Branching on symmetry in a 2-RDM bound: 10 electrons in 8 orbitals of the singlet [N]N with its N1–N2 bond stretched to 1.60 Å

The singlet H₂N₂ (SMILES [N]N, with its heavy atoms numbered from the left), with its N1–N2 bond stretched from 1.19 to 1.60 Å. It lies in the yz plane. Bond lengths in Å: N2–H3, N2–H4 1.06. We keep 10 electrons in 8 delocalized RHF/6-31G orbitals, named by their main parts, and freeze the other 6. Filled in the mean field: 1 = σ(N2–H3) + σ(N2–H4), 2 = s(N1), 3 = σ(N2–H3) − σ(N2–H4), 4 = πx(N1–N2), 5 = py(N1). Empty: 6 = πx*(N1–N2), 7 = σ*(N2–H3) + σ*(N2–H4), 8 = σ*(N2–H3) − σ*(N2–H4).

H = Σ h_pq E_pq + ½ Σ (pq|rs)(E_pq E_rs − δ_qr E_ps), where E_pq = a_p†a_q + b_p†b_q, and a and b annihilate up and down electrons. Our bounds are for this finite model, defined by these rounded integrals, with h_pq = h_qp, (pq|rs) = (qp|rs) = (rs|pq) and all others zero. Repulsion integrals under 15 were replaced by their mean field. All energies are in millihartree.
h11 = −4751, h22 = −4395, h33 = −4283, h44 = −4258, h55 = −4000, h66 = −4103, h77 = −3286, h88 = −3451, h12 = 65, h17 = −597, h27 = −19, h35 = 6, h38 = −658, h46 = 96, h58 = −199
(11|11) = 668, (11|22) = 241, (11|33) = 567, (11|44) = 535, (11|55) = 275, (11|66) = 309, (11|77) = 567, (11|88) = 562, (22|22) = 716, (22|33) = 272, (22|44) = 318, (22|55) = 633, (22|66) = 634, (22|77) = 218, (22|88) = 247, (33|33) = 548, (33|44) = 486, (33|55) = 306, (33|66) = 324, (33|77) = 500, (33|88) = 544, (44|44) = 565, (44|55) = 336, (44|66) = 387, (44|77) = 445, (44|88) = 483, (55|55) = 637, (55|66) = 579, (55|77) = 249, (55|88) = 280, (66|66) = 649, (66|77) = 270, (66|88) = 303, (77|77) = 533, (77|88) = 516, (88|88) = 571
(13|13) = 132, (14|14) = 76, (16|16) = 15, (17|17) = 115, (18|18) = 52, (25|25) = 122, (26|26) = 120, (34|34) = 20, (35|35) = 42, (37|37) = 66, (38|38) = 130, (46|46) = 89, (47|47) = 25, (56|56) = 30, (58|58) = 15, (78|78) = 123
(11|12) = −37, (11|17) = 129, (11|27) = −17, (11|35) = 79, (11|38) = 85, (11|46) = −123, (22|12) = 35, (22|17) = 23, (22|27) = 23, (22|35) = −96, (22|38) = 35, (22|46) = 120, (22|58) = 53, (33|12) = −29, (33|17) = 66, (33|35) = 62, (33|38) = 82, (33|46) = −87, (44|12) = −26, (44|17) = 118, (44|35) = 32, (44|38) = 124, (44|46) = −96, (44|58) = 22, (55|12) = 23, (55|17) = 23, (55|27) = 15, (55|35) = −89, (55|38) = 37, (55|46) = 92, (55|58) = 49, (66|12) = 19, (66|17) = 45, (66|35) = −71, (66|38) = 57, (66|46) = 95, (66|58) = 47, (77|12) = −28, (77|17) = 68, (77|35) = 71, (77|38) = 25, (77|46) = −94, (77|58) = −15, (88|12) = −30, (88|17) = 61, (88|35) = 69, (88|38) = 81, (88|46) = −97
(12|46) = 20, (13|15) = 36, (13|37) = −44, (13|57) = −17, (13|78) = 108, (14|16) = −33, (14|26) = 15, (14|47) = 36, (14|67) = −19, (15|78) = 32, (16|47) = −17, (17|38) = 91, (17|46) = −44, (17|58) = 24, (18|37) = 48, (18|57) = 16, (18|78) = −31, (23|25) = −27, (24|26) = 39, (35|46) = −46, (35|58) = −15, (37|57) = 22, (37|78) = −66, (38|46) = −38, (38|58) = 33, (57|78) = −25

We want a narrow window on the energy E of the lowest singlet. Does symmetry help more than further positivity conditions? The variational 2-RDM (two-electron reduced density matrix) lower bound, or bootstrap, is a semidefinite program. Its unknowns are the one- and two-body moments (expectation values), and it minimizes ⟨H⟩ under conditions that the true state meets. The moments that it finds, the minimizer, need not be those of any state. They can be taken real, and averaged over spin rotations and the changes of orbitals' signs that leave H unchanged. We start with the sum rules ⟨N⟩ = 10, ⟨E_pq N⟩ = 10⟨E_pq⟩ and ⟨S²⟩ = 0, and with ⟨O†O⟩ ≥ 0 for every O that removes two electrons (the P condition), adds two (Q) or moves one (G). Our plan from the start is to branch on a symmetry. In the first step we compare that with some cheap conditions, and then we set a target for the gap. At each later step we try further conditions, going on to larger ones, up to a limit, if none gains much. We shortlist them by their results, and from that list keep the cheapest that meets the target, or else the cheapest that gains at least nine tenths as much as the best.

For orbital 1, say, α1 = a1†a1, β1 = b1†b1, α1′ = 1 − α1, n1 = E11, m1 = 2 − n1, S1 is its spin, and z1, s1 and d1 project on zero, single and double occupation. A configuration lists the number of electrons in each orbital. The upper bound comes from a trial state, here the lowest singlet eigenvector, at −25217.187. Its main configurations, with their weights rounded down, are 22222000 92.4%, 22220200 2.1%, 22202200 1.2%, 22212100 0.90%, 20222200 0.74%, 12122011 0.57%. Numbers are computed in floating point unless they are called proved. Proved bounds are rounded outwards. Unproved energies and gains can be off by 1 in their last digit, as we round them so that they add up. Working uses the printed numbers, an expectation value given without working uses the unrounded moments, and a 0 may be a small number rounded.

Step 1. P, Q and G give −25232.791, which leaves a gap of 15.604. We show a few of the moments, rounded, in units of 10⁻³. We mostly pick ones that differ a lot from the trial state's, or that a test below depends on.
moment | meaning | trial state | minimizer
m4 | holes in πx(N1–N2) | 42 | 88
m5 | holes in py(N1) | 48 | 102
n6 | electrons in πx*(N1–N2) | 101 | 185
m4m5 | holes in πx(N1–N2) times holes in py(N1) | 1 | 50
m5n6 | holes in py(N1) times electrons in πx*(N1–N2) | 91 | 194
E64 | an electron from πx(N1–N2) to πx*(N1–N2) | 114 | 140
E64² | a pair from πx(N1–N2) to πx*(N1–N2) | −221 | −296
Against the trial state, the minimizer changes the terms of H that move no electrons by +24.01. Among the others, it saves most on moving an electron from πx(N1–N2) to πx*(N1–N2) (−9.68), then a pair from πx(N1–N2) to πx*(N1–N2) (−6.68), then an electron from orbital 3 to py(N1) (−3.62).
With K = n6 + n7 + n8 electrons excited, ⟨K(K − 1)⟩/⟨K⟩ would be 1 for double excitations alone. It is 1.00 in the trial state and 1.77 in the minimizer, whose excitations come in larger bunches.

To find the numbered tests, we scan thousands of simple inequalities at the minimizer, and pick a few that it breaks, favouring short ones with a large estimated gain. For contrast, we sometimes add one that it meets.

Erdahl's T2 condition is ⟨O†O + OO†⟩ ≥ 0 for any sum O of products of a creator followed by two annihilators. The three-body terms cancel.
(1) This tests the amplitude for moving a pair from πx(N1–N2) to πx*(N1–N2) with the T2 operators u = b4†a5a6, v = b6†a5a6 and w = b6†a4a5, writing (u,v) for ⟨u†v + vu†⟩.
(u,u) = ⟨β4′α5α6 + β4α5′α6′⟩ = ⟨½ m5 − ¼ m4m5 + ¼ m4n6 − ¼ m5n6 + ⅓ S4·S5 + ⅓ S4·S6 + ⅓ S5·S6⟩ = ½(102) − ¼(50) + ¼(143) − ¼(194) + ⅓(−10) + ⅓(−24) + ⅓(1) = 14.75
(v,v) = ⟨α5α6β6′ + α5′α6′β6⟩ = ⟨½ n6 − d6 + ⅔ S5·S6⟩ = ½(185) − 67 + ⅔(1) ≈ 26.2
(w,w) = ⟨α4α5β6′ + α4′α5′β6⟩ = ⟨1 − ½ m4 − ½ m5 − ½ n6 + ¼ m4m5 + ¼ m4n6 + ¼ m5n6 + ⅓ S4·S5 + ⅓ S4·S6 + ⅓ S5·S6⟩ = 1000 − ½(88) − ½(102) − ½(185) + ¼(50) + ¼(143) + ¼(194) + ⅓(−10) + ⅓(−24) + ⅓(1) ≈ 898
(u,v) = ⟨b6†b4α5′ − b6†b4α6⟩ = ⟨−½ E64n6 + ⅓ E64m5 − ⅙ E65E54⟩ = −½(−38) + ⅓(4) − ⅙(−1) = 20.5
(u,w) = ⟨a6†b6†b4a4⟩ = ⟨½ E64²⟩ = ½(−296) = −148
(v,w) = ⟨−a6†a4 + a6†a4α5′ + a6†a4β6⟩ = ⟨−½ E64 + ½ E64n6 + ⅙ E64m5 + ⅙ E65E54⟩ = −½(140) + ½(−38) + ⅙(4) + ⅙(−1) = −88.5
For O = 8u − 2v + w, (O,O) = 64(14.75) + 4(26.2) + 898 − 32(20.5) + 16(−148) − 4(−88.5) ≈ −723, which is impossible. The trial state gives 134. Mixing in 723/857 ≈ 84% of the trial state would repair it, so alone it can close at most that much of the gap.

T1 is like T2, but for products of three annihilators. Braces limit O to some orbitals. Three sets in braces give the orbitals for each of O's three factors. We can ask that a few orbitals have a positive reduced density matrix, with only the electron numbers and spins that the other orbitals can complete. Its higher moments are new unknowns, shared with any other condition on those orbitals.
A condition's cost is its number of Lagrange multipliers: one for an equation or inequality, and r(r + 1)/2 for each spin block with r rows, which makes 6304 for P, Q and G. Its least eigenvalue is that of its matrix at the current minimizer, in the moments' units, with a row for each distinct product of operators. Its gain is the rise in the bound when we add it and solve again. A density matrix has a row for each allowed state. Higher moments are chosen to make the least eigenvalue as large as possible, even where kept conditions share them.
To search for good orbitals for a type of condition, we estimate the gains of many choices, solve with up to three of the most promising, and list the best. Other candidates may just take the orbitals of a numbered test. In all we solve with 7 conditions, and list 4.
condition | cost | least eigenvalue | gain
(1) alone | 1 | – | 1.660
T2 on {4}†{4,6}{3,5,8} | 99 | −7.1 | 1.213
density matrix of {4,5,6} | 105 | −0.99 | 2.478
T1 on {3,4,5,8} | 220 | −9.3 | 1.267

Now consider symmetry. Every term of H changes the number of electrons in {4,6}, {1,2,7} or {3,5,8} by an even amount, so an eigenstate can be taken to have a definite parity there, which is that of the number of singly occupied orbitals.
{4,6} is even in the trial state, which requires s4 − s6 = 0. The minimizer has ⟨s4 − s6⟩ = 33 − 51 = −18, which shows that it mixes in the other parity.
{1,2,7} is even in the trial state, which requires four inequalities. The minimizer does worst on s1 + s2 − s7 ≥ 0, with ⟨s1 + s2 − s7⟩ = 9 + 0 − 13 = −4, which shows that it mixes in the other parity.
{3,5,8} is even in the trial state, which requires four inequalities. The minimizer does worst on s3 − s5 + s8 ≥ 0, with ⟨s3 − s5 + s8⟩ = 9 − 33 + 13 = −11, which shows that it mixes in the other parity.

We can add the density matrix of such a set with both parities, or branch: solve once with only its even states and once with only its odd ones, and take the lower of the two bounds.
orbitals | both parities | even | odd | gain
{4,6} | −25232.791 | −25231.973 | −25192.681 | 0.818
{1,2,7} | −25232.758 | −25232.619 | −24908.344 | 0.172
{3,5,8} | −25232.325 | −25230.299 | −25194.629 | 2.492
As planned, we branch. Going by the table, we pick {3,5,8}, which gains more than the best of the conditions above, though we put a low cap on their cost. The density matrix with both parities already gives 0.466 of that gain. Adding all of T1 instead would gain 8.695 at a cost of 15792. The odd branch is already above the trial state, so only the even one needs more work, and its gap is 13.112. We set a target of 3. From now on, a density matrix keeps only the states that can occur in that branch.

Step 2.
moment | meaning | trial state | minimizer
d7 | orbital 7 doubly occupied | 5 | 12
m5 | holes in py(N1) | 48 | 87
n6 | electrons in πx*(N1–N2) | 101 | 163
m5n6 | holes in py(N1) times electrons in πx*(N1–N2) | 91 | 166
E64 | an electron from πx(N1–N2) to πx*(N1–N2) | 114 | 127
⟨K(K − 1)⟩/⟨K⟩ is 1.79, against 1.00 in the trial state.

The negative eigenvalues of the whole T1 matrix, over spin orbitals, add up to −247 in those units, with most weight on products of the orbitals 566 (12%), 347 (8%), 348 (8%) and 466 (7%). Those of T2 add up to −1576, led by 4†56 (3%), 6†48 (3%), 6†47 (3%) and 4†46 (2%).

(2) X = n6 − m2 − m5, the electrons in s(N1), py(N1) and πx*(N1–N2) less 4, takes integer values, so X² ≥ X.
⟨X⟩ = ⟨n6 − m2 − m5⟩ = 163 − 15 − 87 = 61
⟨X²⟩ = ⟨m2 + m5 + n6 + 2 z2 + 2 z5 + 2 d6 + 2 m2m5 − 2 m2n6 − 2 m5n6⟩ = 15 + 87 + 163 + 2(7) + 2(34) + 2(55) + 2(1) − 2(29) − 2(166) = 69
⟨½X(X − 1)⟩ = ½(69) − ½(61) = 4, so it holds. The trial state gives 15.9.

(3) An odd number of electrons in s(N1), πx(N1–N2) and py(N1) leaves a net spin. With Y = m2 + m4 + m5 − 2 n6 + 1 and T = S2 + S4 + S5, Y + 2Tz is odd, so its square is at least 1, and averaging over rotations gives 3Y² + 4T² ≥ 3.
⟨Y²⟩ = ⟨1 + 3 m2 + 3 m4 + 3 m5 + 2 z2 + 2 z4 + 2 z5 + 8 d6 + 2 m2m4 + 2 m2m5 − 4 m2n6 + 2 m4m5 − 4 m4n6 − 4 m5n6⟩ = 1000 + 3(15) + 3(76) + 3(87) + 2(7) + 2(25) + 2(34) + 8(55) + 2(3) + 2(1) − 4(29) + 2(39) − 4(123) − 4(166) = 920
⟨T²⟩ = ⟨¾ s2 + ¾ s4 + ¾ s5 + 2 S2·S4 + 2 S2·S5 + 2 S4·S5⟩ = ¾(0) + ¾(27) + ¾(18) + 2(0) + 2(0) + 2(−7) = 19.75
⟨3Y² + 4T² − 3⟩ = 3(920) + 4(19.75) − 3000 = −161, which is impossible. The trial state gives 47. So alone it can close at most 161/208 ≈ 77% of the gap.

(4) The spin of πx*(N1–N2) can couple to orbital 7 only while that holds one electron, and S6·S7 is −¾ in a singlet and ¼ in a triplet. So S6·S7 ≥ −¾ s7.
⟨¾ s7 + S6·S7⟩ = ¾(6) + (−9) = −4.5, which is impossible. The trial state gives 5.6.

Doublet or quartet limits O to that spin.
We solve with 12 conditions, and list 8.
condition | cost | least eigenvalue | gain
(3) alone | 1 | – | 0.636
density matrix of {6,7} | 15 | −0.80 | 0.168
quartet T1 on {1,3,4,7,8} | 55 | −1.3 | 0.146
density matrix of {4,5,6} | 105 | −0.79 | 1.316
density matrix of {2,5,6} | 105 | −0.01 | 0.011
quartet T2 on {4,6}†{1,5,7,8}{3,5,7,8} | 210 | −6.7 | 2.275
T1 on {4}{1,3,7}{1,5,7,8} | 255 | −6.9 | 1.885
quartet T2 on {1,4,5,6} | 300 | −8.8 | 1.599
We keep quartet T2 on {4,6}†{1,5,7,8}{3,5,7,8}, and the gap falls to 10.837.

Step 3. The unit is now 10⁻⁴.
moment | meaning | trial state | minimizer
n6 | electrons in πx*(N1–N2) | 1015 | 1409
m4m5 | holes in πx(N1–N2) times holes in py(N1) | 8 | 337
m5n6 | holes in py(N1) times electrons in πx*(N1–N2) | 908 | 1455
n6n8 | electrons in πx*(N1–N2) times electrons in orbital 8 | 58 | 547
E64 | an electron from πx(N1–N2) to πx*(N1–N2) | 1144 | 1288
⟨K(K − 1)⟩/⟨K⟩ is 1.83, against 1.00 in the trial state.

The negative eigenvalues of T1 add up to −1635, led by 566 (11%), 347 (10%), 466 (6%) and 348 (5%). Those of T2 add up to −13061, led by 4†56 (4%), 6†48 (2%), 6†58 (2%) and 6†47 (2%).

(5) This tests the amplitude for moving a pair from πx(N1–N2) to πx*(N1–N2) with the T2 operators u = b4†b5a6, v = b6†b5a6 and w = b6†a4b5.
(u,u) = ⟨β4′β5α6 + β4β5′α6′⟩ = ⟨½ m5 − ¼ m4m5 + ¼ m4n6 − ¼ m5n6 − ⅓ S4·S5 + ⅓ S4·S6 − ⅓ S5·S6⟩ = 130
(v,v) = ⟨β5α6β6′ + β5′α6′β6⟩ = ⟨½ n6 − d6 − ⅔ S5·S6⟩ = 145
(w,w) = ⟨α4β5β6′ + α4′β5′β6⟩ = ⟨1 − ½ m4 − ½ m5 − ½ n6 + ¼ m4m5 + ¼ m4n6 + ¼ m5n6 − ⅓ S4·S5 + ⅓ S4·S6 − ⅓ S5·S6⟩ = 9227
(u,v) = ⟨b6†b4β5′ − b6†b4α6⟩ = ⟨−½ E64n6 + ⅙ E64m5 + ⅙ E65E54⟩ = 156
(u,w) = ⟨a6†b6†b4a4⟩ = ⟨½ E64²⟩ = −1282
(v,w) = ⟨−a6†a4 + a6†a4β5′ + a6†a4β6⟩ = ⟨−½ E64 + ½ E64n6 + ⅓ E64m5 − ⅙ E65E54⟩ = −753
For O = 9u − 3v + w, (O,O) = 81(130) + 9(145) + 9227 − 54(156) + 18(−1282) − 6(−753) = −5920, which is impossible. The trial state gives 1415.

T2′ extends T2 by letting each of its two squares add its own single annihilators, on any of the same orbitals, to O.
We solve with 31 conditions, and list 12. From a long list like this one we also drop some at random, but never the best of all.
condition | cost | least eigenvalue | gain
T1 on {4}{1,7}{3,5,8} | 99 | −43 | 0.598
density matrix of {4,5,6} | 105 | −7.5 | 0.732
quartet T2 on {4,6}†{1,5,6,7}{4,5,6,7} | 210 | −69 | 1.044
T1 on {4}{1,3,7}{1,5,7,8} | 255 | −43 | 0.611
quartet T2 on {3,4,5,6} | 300 | −77 | 1.032
quartet T2 on {1,4,6}†{1,5,6,7}{4,5,6,7} | 465 | −70 | 1.356
T1 on {2,3,4,5,6} | 875 | −90 | 1.064
density matrices of {1,4,6,7} and {3,4,5,6} | 1770 | −2.4 | 2.776
T1 on {1,3,4}{3,4,5,7,8}{3,4,5,7,8} | 1843 | −43 | 1.785
T1 on {1,3,4,5,7,8} | 2695 | −43 | 2.212
T2′ on {4,6}†{1,4,6,8}{3,4,5,6,7} | 4336 | −76 | 1.614
T1 on {3,4,7,8}{1,5,6,7,8}{1,4,5,6,7,8} | 5348 | −56 | 2.814
We keep the density matrices of {1,4,6,7} and {3,4,5,6}, and the gap falls to 8.061.

Step 4.
moment | meaning | trial state | minimizer
m1m5 | holes in orbital 1 times holes in py(N1) | 14 | 134
n6n8 | electrons in πx*(N1–N2) times electrons in orbital 8 | 58 | 328
S5·S8 | spin correlation of py(N1) and orbital 8 | −6 | −71
E64 | an electron from πx(N1–N2) to πx*(N1–N2) | 1144 | 1252
E83² | a pair from orbital 3 to orbital 8 | −1421 | −1628
Against the trial state, the minimizer changes the terms of H that move no electrons by +13.27. Among the others, it saves most on moving a pair from orbital 3 to orbital 8 (−2.69), then an electron from πx(N1–N2) to πx*(N1–N2) (−2.17), then a pair from orbital 1 to orbital 7 (−2.16).
⟨K(K − 1)⟩/⟨K⟩ is 1.57, against 1.00 in the trial state.

The negative eigenvalues of T1 add up to −807, led by 378 (7%), 566 (7%), 358 (7%) and 178 (6%). Those of T2 add up to −7865, led by 6†38 (2%), 5†17 (2%), 5†18 (2%) and 4†46 (1%).

(6) This tests the amplitude for moving two electrons from orbitals 1 and 7 to orbitals 3 and 8 with the T2 operators u = b5†a1a7, v = b5†a3a8, w = b5†a5a8 and x = b3†a5a8.
(u,u) = ⟨α1β5′α7 + α1′β5α7′⟩ = ⟨½ m1 − ¼ m1m5 − ¼ m1n7 + ¼ m5n7 + ⅓ S1·S5 + ⅓ S1·S7 + ⅓ S5·S7⟩ = 4
(v,v) = ⟨α3β5′α8 + α3′β5α8′⟩ = ⟨½ m3 − ¼ m3m5 − ¼ m3n8 + ¼ m5n8 + ⅓ S3·S5 + ⅓ S3·S8 + ⅓ S5·S8⟩ = 20
(w,w) = ⟨α5β5′α8 + α5′β5α8′⟩ = ⟨½ m5 − z5 + ⅔ S5·S8⟩ = 22
(x,x) = ⟨β3′α5α8 + β3α5′α8′⟩ = ⟨½ m5 − ¼ m3m5 + ¼ m3n8 − ¼ m5n8 + ⅓ S3·S5 + ⅓ S3·S8 + ⅓ S5·S8⟩ = 295
(u,v) = ⟨a3†a8†a7a1⟩ = ⟨⅙ E31E87 − ⅙ E81E37⟩ = −24
(u,w) = ⟨a5†a8†a7a1⟩ = ⟨⅙ E51E87 − ⅙ E81E57⟩ = −17
(u,x) = 0
(v,w) = ⟨−a5†a3 + a5†a3β5′ + a5†a3α8⟩ = ⟨−½ E53 + ½ m5E53 + ⅙ E53n8 − ⅙ E83E58⟩ = −12
(v,x) = ⟨−a5†b5†b3a3⟩ = ⟨−½ E53²⟩ = 35
(w,x) = ⟨b5†b3α5′ − b5†b3α8⟩ = ⟨½ m5E53 − ⅓ E53n8 − ⅙ E83E58⟩ = 4
For O = 10u + 8v + 6w − x, (O,O) = 100(4) + 64(20) + 36(22) + 295 + 160(−24) + 120(−17) − 20(0) + 96(−12) − 16(35) − 12(4) = −4873, which is impossible. The trial state gives 782.

(7) Let T = S2 + S6 + S7, the spin of s(N1), πx*(N1–N2) and orbital 7, and X = s6 − s2 − s7. If just 6 is singly occupied, X = 1 and a spin is left over, so T² ≥ ¾. Otherwise X ≤ 0. So T² ≥ ¾X.
⟨T² − ¾X⟩ = ⟨(3/2) s2 + (3/2) s7 + 2 S2·S6 + 2 S2·S7 + 2 S6·S7⟩ = (3/2)(5) + (3/2)(72) + 2(−1) + 2(3) + 2(−40) = 39.5, so it holds. The trial state gives 112.

We solve with 6 conditions, and list 5.
condition | cost | least eigenvalue | gain
(6) alone | 1 | – | 0.755
T2 on {3,5}†{7,8}{1,3,5} | 378 | −28 | 1.440
density matrices of {1,2,4}, {1,4,8}, {2,6,7} and {4,7,8} | 420 | −2.5 | 0.552
quartet T1 | 1596 | −14 | 0.427
quartet T2 on {1,2,3,5,7,8} | 4095 | −37 | 2.480
We keep quartet T2 on {1,2,3,5,7,8}, and the gap falls to 5.581.

Step 5.
moment | meaning | trial state | minimizer
m4 | holes in πx(N1–N2) | 418 | 548
n6n7 | electrons in πx*(N1–N2) times electrons in orbital 7 | 43 | 234
n6n8 | electrons in πx*(N1–N2) times electrons in orbital 8 | 58 | 257
E83² | a pair from orbital 3 to orbital 8 | −1421 | −1569
E61E74 | electrons from orbital 1 to πx*(N1–N2) and from πx(N1–N2) to orbital 7 | 123 | 627
⟨K(K − 1)⟩/⟨K⟩ is 1.47, against 1.00 in the trial state.

The negative eigenvalues of T1 add up to −484, led by 466 (10%), 566 (10%), 348 (8%) and 378 (8%). Those of T2 add up to −4026, led by 6†38 (3%), 4†38 (2%), 4†46 (2%) and 8†47 (2%).

We solve with 13 conditions, and list 9.
condition | cost | least eigenvalue | gain
T2 on {3,5}†{7,8}{1,3,5} | 378 | 1.1 | 0.000
density matrix of {1,3,7,8} | 868 | −0.36 | 1.018
T1 on {1,3,4,8}{1,4,5,6,7}{3,4,5,6,7} | 5251 | −18 | 0.859
quartet T2 on {1,3,4,5,6}†{1,4,5,6,7,8}{3,4,5,6,7,8} | 5565 | −30 | 1.043
T1 on {1,3,4,5,6,7,8} | 6958 | −27 | 1.159
T2 on {1,3,4,6,7,8}†{1,3,7,8}{1,3,4,7,8} | 12270 | −25 | 0.558
all of T1 | 15792 | −36 | 1.618
quartet T2 | 25200 | −37 | 2.343
T2′ on {1,3,4,6,7,8} | 30201 | −59 | 2.202
The last addition has cut the gain of T2 on {3,5}†{7,8}{1,3,5} from 1.440 to 0.000. We keep quartet T2, and the gap falls to 3.238.

Step 6.
moment | meaning | trial state | minimizer
m5 | holes in py(N1) | 482 | 643
n6 | electrons in πx*(N1–N2) | 1015 | 1176
n6n7 | electrons in πx*(N1–N2) times electrons in orbital 7 | 43 | 202
E64 | an electron from πx(N1–N2) to πx*(N1–N2) | 1144 | 1198
E83² | a pair from orbital 3 to orbital 8 | −1421 | −1568
⟨K(K − 1)⟩/⟨K⟩ is 1.40, against 1.00 in the trial state.

The negative eigenvalues of T1 add up to −124, led by 566 (18%), 177 (13%), 178 (12%) and 377 (8%). Those of T2 add up to −708, led by 4†46 (3%), 7†38 (3%), 3†38 (3%) and 8†38 (3%).

We solve with 5 conditions, and list 4.
condition | cost | least eigenvalue | gain
density matrix of {1,3,7,8} | 868 | −0.28 | 0.688
quartet T1 | 1596 | −2.2 | 0.009
quartet T2 on {1,2,3,4,5,6,7} | 10878 | 0.01 | 0.000
T2′ on {1,3,4,6,7,8} | 30201 | −16 | 0.920
We keep the density matrix of {1,3,7,8}, and the gap falls to 2.550.

That meets the target. Without branching, the same additions and the density matrix of {3,5,8} with both parities would leave 2.783. For comparison, the even branch would leave 5.790 with all of T1 at a cost of 15792, or 0.329 with all of T2′ at a cost of 164856.

For the conditions that we kept, the Lagrange multipliers write H as a constant plus terms with nonnegative expectation values (a sum-of-squares certificate, too long to print). Rounding them and the trial state, checking in exact arithmetic and rounding the result outwards proves that the odd branch is at least −25194.630, and that −25219.737 ≤ E ≤ −25217.186.
Evaluating the certificate in the trial state shows where the remaining gap is, rounded so as to add up: 0.079 in P, 0.147 in Q, 0.691 in G, 0.039 in the density matrix of {3,5,8}, 0.196 in the density matrices of {1,4,6,7} and {3,4,5,6}, 1.152 in quartet T2 and 0.246 in the density matrix of {1,3,7,8}. The other conditions have under 0.001 each.